A ground-state mean from energy bounds: the XY model in a field on an open chain of three sites

Each site has a spin ½ with Pauli matrices X, Y, Z, and a string is a product of these. Enclose ⟨O⟩ in any ground state, for
  (a) H = −2X₁X₂ − 2X₂X₃ − 2Y₁Y₂ − 2Y₂Y₃ − 3X₁ − X₂ − 3X₃
    O = X₁X₂ + X₂X₃
  (b) H = −2X₁X₂ − 2X₂X₃ − 3Y₁Y₂ − 3Y₂Y₃ − 2X₁ − 3X₂ − 2X₃
    O = X₁ + X₂ + X₃
  (c) H = −2X₁X₂ − 2X₂X₃ − Y₁Y₂ − Y₂Y₃ − X₁ − X₂ − X₃
    O = X₃

Bounds are rounded outwards (lower ones down, upper ones up). Percentages come from the rounded numbers as printed.

(a) For an upper bound, take the state (unnormalized, with Z = 1 on ↑):
  2|↑↑↑⟩ + 3|↑↑↓⟩ + 4|↑↓↑⟩ + 3|↑↓↓⟩ + 3|↓↑↑⟩ + 4|↓↑↓⟩ + 3|↓↓↑⟩ + 2|↓↓↓⟩ on sites 1, 2 and 3, with ⟨X₁⟩ = ⟨X₃⟩ = ⟨X₁X₂⟩ = ⟨X₂X₃⟩ = 18/19, ⟨X₂⟩ = 17/19, ⟨Y₁Y₂⟩ = ⟨Y₂Y₃⟩ = 6/19
This gives ⟨H⟩ = −2·(18/19) − 2·(18/19) − 2·(6/19) − 2·(6/19) − 3·(18/19) − 17/19 − 3·(18/19) = −221/19 ≤ −11.6315.

If K = H + λO has ⟨K⟩ ≥ L in every state, then in a ground state λ⟨O⟩ is at least L minus the trial energy.

For λ = 3/2, K = −(1/2)X₁X₂ − (1/2)X₂X₃ − 2Y₁Y₂ − 2Y₂Y₃ − 3X₁ − X₂ − 3X₃. On any set of mutually anticommuting strings P, Σ⟨P⟩² ≤ 1, because the operator Σ⟨P⟩P has the mean Σ⟨P⟩² and squares to that same number. These inequalities can be added with weights. The weighted sets
  6 × {Y₁Y₂, X₁}
  1 × {Y₁Y₂, X₂}
  1 × {X₂X₃, Y₁Y₂}
  1 × {X₁X₂, Y₂Y₃}
  1 × {Y₂Y₃, X₂}
  6 × {Y₂Y₃, X₃}
add up to ⟨X₁X₂⟩² + ⟨X₂X₃⟩² + 8⟨Y₁Y₂⟩² + 8⟨Y₂Y₃⟩² + 6⟨X₁⟩² + 2⟨X₂⟩² + 6⟨X₃⟩² ≤ 16. By Cauchy–Schwarz, with each squared coupling divided by its coefficient in that sum,
  ⟨K⟩² ≤ 16·((1/4)/1 + (1/4)/1 + 4/8 + 4/8 + 9/6 + 1/2 + 9/6) = 80,
so ⟨O⟩ ≥ (−√80 + 11.6315)/(3/2) ≥ 1.791.

For λ = −3, K = −5X₁X₂ − 5X₂X₃ − 2Y₁Y₂ − 2Y₂Y₃ − 3X₁ − X₂ − 3X₃. The weighted sets
  3 × {Y₁Y₂, X₁}
  1 × {Y₁Y₂, X₂}
  5 × {X₂X₃, Y₁Y₂}
  5 × {X₁X₂, Y₂Y₃}
  3 × {Y₂Y₃, X₃}
add up to 5⟨X₁X₂⟩² + 5⟨X₂X₃⟩² + 9⟨Y₁Y₂⟩² + 8⟨Y₂Y₃⟩² + 3⟨X₁⟩² + ⟨X₂⟩² + 3⟨X₃⟩² ≤ 17. By Cauchy–Schwarz,
  ⟨K⟩² ≤ 17·(25/5 + 25/5 + 4/9 + 4/8 + 9/3 + 1 + 9/3) = 5491/18,
so ⟨O⟩ ≤ (√(5491/18) − 11.6315)/3 ≤ 1.945.

Hence 1.791 ≤ ⟨O⟩ ≤ 1.945, which is 3.9% of [−2, 2]. Numerically (uncertified) ⟨O⟩ ≈ 1.895.

(b) For an upper bound, take the state:
  2|↑↑↑⟩ + 4|↑↑↓⟩ + 5|↑↓↑⟩ + 4|↑↓↓⟩ + 4|↓↑↑⟩ + 5|↓↑↓⟩ + 4|↓↓↑⟩ + 2|↓↓↓⟩ on sites 1, 2 and 3, with ⟨X₁⟩ = ⟨X₃⟩ = ⟨X₁X₂⟩ = ⟨X₂X₃⟩ = 56/61, ⟨X₂⟩ = 52/61, ⟨Y₁Y₂⟩ = ⟨Y₂Y₃⟩ = 24/61
This gives ⟨H⟩ = −2·(56/61) − 2·(56/61) − 3·(24/61) − 3·(24/61) − 2·(56/61) − 3·(52/61) − 2·(56/61) = −748/61 ≤ −12.2622.

For λ = 3/2, K = −2X₁X₂ − 2X₂X₃ − 3Y₁Y₂ − 3Y₂Y₃ − (1/2)X₁ − (3/2)X₂ − (1/2)X₃. The weighted sets
  2 × {Y₁Y₂, X₁}
  3 × {Y₁Y₂, X₂}
  8 × {X₂X₃, Y₁Y₂}
  8 × {X₁X₂, Y₂Y₃}
  3 × {Y₂Y₃, X₂}
  2 × {Y₂Y₃, X₃}
add up to 8⟨X₁X₂⟩² + 8⟨X₂X₃⟩² + 13⟨Y₁Y₂⟩² + 13⟨Y₂Y₃⟩² + 2⟨X₁⟩² + 6⟨X₂⟩² + 2⟨X₃⟩² ≤ 26. By Cauchy–Schwarz,
  ⟨K⟩² ≤ 26·(4/8 + 4/8 + 9/13 + 9/13 + (1/4)/2 + (9/4)/6 + (1/4)/2) = 313/4,
so ⟨O⟩ ≥ (−√(313/4) + 12.2622)/(3/2) ≥ 2.277.

For λ = −3, K = −2X₁X₂ − 2X₂X₃ − 3Y₁Y₂ − 3Y₂Y₃ − 5X₁ − 6X₂ − 5X₃. The weighted sets
  5 × {Y₁Y₂, X₁}
  3 × {Y₁Y₂, X₂}
  2 × {X₂X₃, Y₁Y₂}
  2 × {X₁X₂, Y₂Y₃}
  3 × {Y₂Y₃, X₂}
  5 × {Y₂Y₃, X₃}
add up to 2⟨X₁X₂⟩² + 2⟨X₂X₃⟩² + 10⟨Y₁Y₂⟩² + 10⟨Y₂Y₃⟩² + 5⟨X₁⟩² + 6⟨X₂⟩² + 5⟨X₃⟩² ≤ 20. By Cauchy–Schwarz,
  ⟨K⟩² ≤ 20·(4/2 + 4/2 + 9/10 + 9/10 + 25/5 + 36/6 + 25/5) = 436,
so ⟨O⟩ ≤ (√436 − 12.2622)/3 ≤ 2.873.

Hence 2.277 ≤ ⟨O⟩ ≤ 2.873, which is 9.9% of [−3, 3]. Numerically ⟨O⟩ ≈ 2.655.

(c) For an upper bound, take the state:
  3|↑↑↑⟩ + 4|↑↑↓⟩ + 5|↑↓↑⟩ + 4|↑↓↓⟩ + 4|↓↑↑⟩ + 5|↓↑↓⟩ + 4|↓↓↑⟩ + 3|↓↓↓⟩ on sites 1, 2 and 3, with ⟨X₁⟩ = ⟨X₃⟩ = ⟨X₁X₂⟩ = ⟨X₂X₃⟩ = 32/33, ⟨X₂⟩ = 31/33, ⟨Y₁Y₂⟩ = ⟨Y₂Y₃⟩ = 8/33
This gives ⟨H⟩ = −2·(32/33) − 2·(32/33) − 8/33 − 8/33 − 32/33 − 31/33 − 32/33 = −239/33 ≤ −7.2424.

For λ = 1, K = −2X₁X₂ − 2X₂X₃ − Y₁Y₂ − Y₂Y₃ − X₁ − X₂. The weighted sets
  1 × {Y₁Y₂, X₁}
  2 × {X₂X₃, Y₁Y₂}
  2 × {X₁X₂, Y₂Y₃}
  1 × {Y₂Y₃, X₂}
add up to 2⟨X₁X₂⟩² + 2⟨X₂X₃⟩² + 3⟨Y₁Y₂⟩² + 3⟨Y₂Y₃⟩² + ⟨X₁⟩² + ⟨X₂⟩² ≤ 6. By Cauchy–Schwarz,
  ⟨K⟩² ≤ 6·(4/2 + 4/2 + 1/3 + 1/3 + 1 + 1) = 40,
so ⟨O⟩ ≥ (−√40 + 7.2424) ≥ 0.917.

For λ = −3, K = −2X₁X₂ − 2X₂X₃ − Y₁Y₂ − Y₂Y₃ − X₁ − X₂ − 4X₃. The weighted sets
  1 × {Y₁Y₂, X₁}
  1 × {Y₁Y₂, X₂}
  2 × {X₂X₃, Y₁Y₂}
  2 × {X₁X₂, Y₂Y₃}
  4 × {Y₂Y₃, X₃}
add up to 2⟨X₁X₂⟩² + 2⟨X₂X₃⟩² + 4⟨Y₁Y₂⟩² + 6⟨Y₂Y₃⟩² + ⟨X₁⟩² + ⟨X₂⟩² + 4⟨X₃⟩² ≤ 10. By Cauchy–Schwarz,
  ⟨K⟩² ≤ 10·(4/2 + 4/2 + 1/4 + 1/6 + 1 + 1 + 16/4) = 625/6,
so ⟨O⟩ ≤ (√(625/6) − 7.2424)/3 ≤ 0.988.

Hence 0.917 ≤ ⟨O⟩ ≤ 0.988, which is 3.6% of [−1, 1]. Numerically ⟨O⟩ ≈ 0.970.